H₅⁴⁺ as an irregular cluster: a lower bound from the local energy of a combination of Slater functions

An electron moves around these fixed nuclei, with positions (x, y, z) in bohr:
  1: charge 1 at (0.2, −0.7, 0.3)
  2: charge 1 at (1.4, 1.9, 0.3)
  3: charge 1 at (−1.2, 2.6, −0.3)
  4: charge 1 at (2.7, −1.8, −0.3)
  5: charge 1 at (−2.9, −1.9, 0)
E is the ground-state energy. In atomic units, without the constant repulsion between the nuclei, H = −∇²/2 + V, where V is the sum over the nuclei of −(charge)/(distance from the nucleus). Write Δ for ∇².
A variational calculation with many Gaussians gives E ≈ −1.8416 (computed). The task is to prove a lower bound without a basis set.

Terms that are alike share a coefficient, and are written as sums:
  Σ is over all the nuclei
  Σ_F is over nucleus 5
  Σ_K is over the pair (2, 3), 2.8 apart
  Σ_M is over the pair (1, 2), 2.9 apart
  Σ_O is over the pair (1, 3), 3.6 apart
  Σ_P is over the pair (2, 4), 4.0 apart
  Σ_U is over the triple (1, 2, 4)
Inside a sum, a, b and d are the electron's distances from the first, second and third nucleus. So |∇a| = 1 and Δa = 2/a, and c = ∇a·∇b is the cosine of the angle between the directions to the two nuclei. Also r² = x² + y² + z².

For a positive function P, which may have cusps but no kink across a surface, the local energy of φ = P is
  W = Hφ/φ = V − ΔP/(2P).
For any state ψ, integration by parts gives ⟨ψ|H − W|ψ⟩ = ∫|∇ψ − ψ∇φ/φ|²/2 ≥ 0, so E ≥ inf W (Barta's inequality). If P is a linear combination of fixed functions, W ≥ a given bound is one linear constraint on the coefficients for each point, so the best bound comes from linear programs, and needs no integrals. Only a few constraints are active. Adding a multiple of f to P changes W at the rate ((V − W)f − Δf/2)/P. The sum of these rates, weighted by the active constraints' Lagrange multipliers, is the rate at which the best bound starts to change, so it gives the coefficient's sign. The exception is an f that outgrows P far away, as a negative coefficient would then make P negative. Limits are for ε → 0⁺. Where W diverges, the constraint is that its leading coefficient is not negative, and the rates are those of that coefficient. The rates use the printed coefficients. Multipliers and optimized values are only computed. The multipliers add up to 1, apart from those where W diverges, and negligible ones are left out. “Proved” means that P > 0 and W ≥ the bound were verified for all configurations by interval arithmetic on boxes, with 1/r as a coordinate far away, and with each pole bounded through its coefficient. Proved bounds are rounded down, and the gaps and their percentages come from the bounds and E as printed.

Far away, W tends to −k²/2 if P falls off as exp(−kr), so the bound can only approach E if k ≤ √(−2E) ≈ 1.92. Start with equal orbitals on all the nuclei, P = Σ(exp(−1.6a)). At a nucleus, W has a pole with coefficient 1.6/P minus the charge. For one nucleus of each kind:
  nucleus 1: P ≈ 1.029, coefficient 0.555
  nucleus 2: P ≈ 1.024, coefficient 0.563
  nucleus 3: P ≈ 1.016, coefficient 0.575
  nucleus 4: P ≈ 1.013, coefficient 0.579
  nucleus 5: P ≈ 1.005, coefficient 0.592
No pole is negative, and E ≥ −2.56 is proved, which leaves a gap of 0.72 to the computed E. W is lowest at (0, 1, 0), 1.7 from nuclei 1 and 2, which is constraint (1).

Each new term comes from a scan of simple ones, with exponents and constants sized from the variational calculation. Every candidate in turn is added, with all the coefficients roughly optimized, and is set aside if that fails or makes them very large. One of the rest is picked by how close its bound comes to the computed E, with a penalty for a long formula. The other candidates shown are sampled afterwards, favouring those that gain, but leaving out any that beat it or nearly tie. Pairs of the candidates shown are tried too, though some may be skipped. A pair is kept only if it looks clearly better than those tried that include the term picked and have no tiny coefficient. The search also tries dropping a term that it added earlier. These tries are reported only when they are adopted.

Round 1. About 230 candidates are tried for a term βf, including these:
  f = Σ_M((a + b) exp(−0.8a − 0.8b)), Δf = Σ_M((2/a − 1.6(a + b)/a + 2/b − 1.6(a + b)/b − 3.2(1 + c) + 1.28(1 + c)(a + b)) exp(−0.8a − 0.8b)). It outgrows P far away, so β ≥ 0.
  f = Σ_O(ab exp(−0.8a − 0.8b)), Δf = Σ_O((2a/b + 2b/a − 1.6a(2 + c) − 1.6b(2 + c) + 2c + 1.28ab(1 + c)) exp(−0.8a − 0.8b)). It outgrows P far away, so β ≥ 0.
  f = Σ_K(a exp(−1.6b)), Δf = Σ_K((2/a − 3.2a/b + 2.56a − 3.2c) exp(−1.6b)). It outgrows P far away, so β ≥ 0.
  f = Σ_F(a exp(−1.6a)), Δf = Σ_F((2/a − 6.4 + 2.56a) exp(−1.6a)). It outgrows P far away, so β ≥ 0.
  f = Σ_U((a + b + d) exp(−0.54a − 0.54b − 0.54d)).
With all the coefficients optimized again:
  f | rate at (1) | best β | bound
  Σ_M((a + b) exp(−0.8a − 0.8b)) | 1.1 | 3.2 | −2.19
  Σ_O(ab exp(−0.8a − 0.8b)) | 0.96 | 1.2 | −2.27
  Σ_K(a exp(−1.6b)) | −0.21 | no gain (meaning under about 1% of what is left to gain)
  Σ_F(a exp(−1.6a)) | −0.0057 | no gain
  Σ_U((a + b + d) exp(−0.54a − 0.54b − 0.54d)) | 0.54 | 3.3 | −2.31
Keep Σ_M((a + b) exp(−0.8a − 0.8b)), so that P = Σ(exp(−1.6a)) + β Σ_M((a + b) exp(−0.8a − 0.8b)).
With β = 3, E ≥ −2.2 is proved, which leaves a gap of 0.36.
At the optimum, the active constraints are:
  (1) (−1.5, −1.3, 0.1), 1.5 from nucleus 5: multiplier 0.75
  (2) (−0.5, 2.1, −0.1), 0.88 from nucleus 3: multiplier 0.25

Round 2. About 230 candidates are tried for a term γf, including these:
  f = Σ_O(ab exp(−0.8a − 0.8b)). It outgrows P far away, so γ ≥ 0.
  f = exp(−3√(5 + r²)), Δf = (9r²/(5 + r²) + 3r²/((5 + r²)√(5 + r²)) − 9/√(5 + r²)) exp(−3√(5 + r²)).
  f = Σ_P(ab exp(−0.8a − 0.8b)), Δf = Σ_P((2a/b + 2b/a − 1.6a(2 + c) − 1.6b(2 + c) + 2c + 1.28ab(1 + c)) exp(−0.8a − 0.8b)). It outgrows P far away, so γ ≥ 0.
  f = Σ_P(a exp(−1.6b)), Δf = Σ_P((2/a − 3.2a/b + 2.56a − 3.2c) exp(−1.6b)).
  f = Σ_M((a + b)² exp(−0.8a − 0.8b)), Δf = Σ_M((4(a + b)/a − 1.6(a + b)²/a + 4(a + b)/b − 1.6(a + b)²/b + 4(1 + c) − 6.4(1 + c)(a + b) + 1.28(1 + c)(a + b)²) exp(−0.8a − 0.8b)). It outgrows P far away, so γ ≥ 0.
  f = Σ_M(exp(−0.8a − 0.8b)/(a + b)), Δf = Σ_M((−1.6/(a(a + b)) − 1.6/(b(a + b)) + 1.28(1 + c)/(a + b) − 2/(a(a + b)²) − 2/(b(a + b)²) + 3.2(1 + c)/(a + b)² + 4(1 + c)/(a + b)³) exp(−0.8a − 0.8b)).
With all the coefficients optimized again:
  f | rates at (1), (2) | weighted sum | best γ | bound
  Σ_O(ab exp(−0.8a − 0.8b)) | 0.13, −0.0017 | 0.097 | 0.77 | −2.18
  exp(−3√(5 + r²)) | −0.00020, −0.00017 | −0.00019 | −120 | −2.17
  Σ_P(ab exp(−0.8a − 0.8b)) | 0.0054, −0.0084 | 0.0020 | no gain
  Σ_P(a exp(−1.6b)) | −0.0082, −0.00089 | −0.0064 | no gain
  Σ_M((a + b)² exp(−0.8a − 0.8b)) | 0.31, 0.023 | 0.24 | 0.25 | −2.14
  Σ_M(exp(−0.8a − 0.8b)/(a + b)) | −0.0033, −0.0055 | −0.0039 | −3.5 | −2.18
Keep Σ_M((a + b)² exp(−0.8a − 0.8b)), so that P = Σ(exp(−1.6a)) + β Σ_M((a + b) exp(−0.8a − 0.8b)) + γ Σ_M((a + b)² exp(−0.8a − 0.8b)).
With γ = 0.25 and β = 0.9, E ≥ −2.15 is proved, which leaves a gap of 0.31.
At the optimum, the active constraints are:
  (1) (−0.36, 2.09, −0.1), 1.0 from nucleus 3: multiplier 0.83
  (2) (0.47, −0.15, 0.24), 0.62 from nucleus 1: multiplier 0.17

Round 3. About 230 candidates are tried for a term δf, including these:
  f = Σ_P(b² exp(−1.6a)), Δf = Σ_P((6 − 3.2b²/a + 2.56b² − 6.4bc) exp(−1.6a)).
  f = y exp(−1.6√(2 + r²))/(2 + r²), Δf = (−8y/((2 + r²)√(2 + r²)) − 10y/(2 + r²)² + 2.56r²y/(2 + r²)² + 8r²y/((2 + r²)²√(2 + r²)) + 8r²y/(2 + r²)³) exp(−1.6√(2 + r²)).
  f = exp(−1.6√(5 + r²)), Δf = (2.56r²/(5 + r²) + 1.6r²/((5 + r²)√(5 + r²)) − 4.8/√(5 + r²)) exp(−1.6√(5 + r²)).
  f = z² exp(−1.6√(5 + r²))/(5 + r²), Δf = (2/(5 + r²) − 11.2z²/((5 + r²)√(5 + r²)) − 14z²/(5 + r²)² + 2.56r²z²/(5 + r²)² + 8r²z²/((5 + r²)²√(5 + r²)) + 8r²z²/(5 + r²)³) exp(−1.6√(5 + r²)).
  f = Σ_P(exp(−2a − 2b)), Δf = Σ_P((−4/a − 4/b + 8 + 8c) exp(−2a − 2b)).
  f = Σ_K(exp(−0.8a − 0.8b)), Δf = Σ_K((−1.6/a − 1.6/b + 1.28(1 + c)) exp(−0.8a − 0.8b)).
With all the coefficients optimized again:
  f | rates at (1), (2) | weighted sum | best δ | bound
  Σ_P(b² exp(−1.6a)) | −0.68, −0.50 | −0.65 | −0.019 | −2.14
  y exp(−1.6√(2 + r²))/(2 + r²) | −0.0025, −0.021 | −0.0056 | −1.1 | −2.14
  exp(−1.6√(5 + r²)) | −0.0017, 0.0029 | −0.00092 | no gain
  z² exp(−1.6√(5 + r²))/(5 + r²) | −0.0015, −0.0045 | −0.0020 | −13 | −2.12
  Σ_P(exp(−2a − 2b)) | −0.000014, −0.00011 | −0.000030 | no gain
  Σ_K(exp(−0.8a − 0.8b)) | 0.22, −0.017 | 0.18 | no gain
Keep z² exp(−1.6√(5 + r²))/(5 + r²), so that P = Σ(exp(−1.6a)) + β Σ_M((a + b) exp(−0.8a − 0.8b)) + γ Σ_M((a + b)² exp(−0.8a − 0.8b)) + δz² exp(−1.6√(5 + r²))/(5 + r²).
With δ = −13, γ = 0.3 and β = 1, E ≥ −2.13 is proved, which leaves a gap of 0.29.

So far, P = Σ(exp(−1.6a)) + Σ_M((a + b) exp(−0.8a − 0.8b)) + 0.3 Σ_M((a + b)² exp(−0.8a − 0.8b)) − 13z² exp(−1.6√(5 + r²))/(5 + r²)
gives E ≥ −2.13. The gap is 16% of the binding energy, −E.

The search went further, and tried other values of k. Those steps are left out, as each gained little or was not proved, but they did lead to a better bound. The best one proved is E ≥ −2.08, which leaves a gap of 0.24, and comes from
  P = Σ(exp(−1.3a)) + 0.76 Σ_M((a + b) exp(−0.65a − 0.65b)) − 5z² exp(−1.3√(5 + r²))/(5 + r²) + 0.7 Σ_O(exp(−1.3a)/(1 + b)).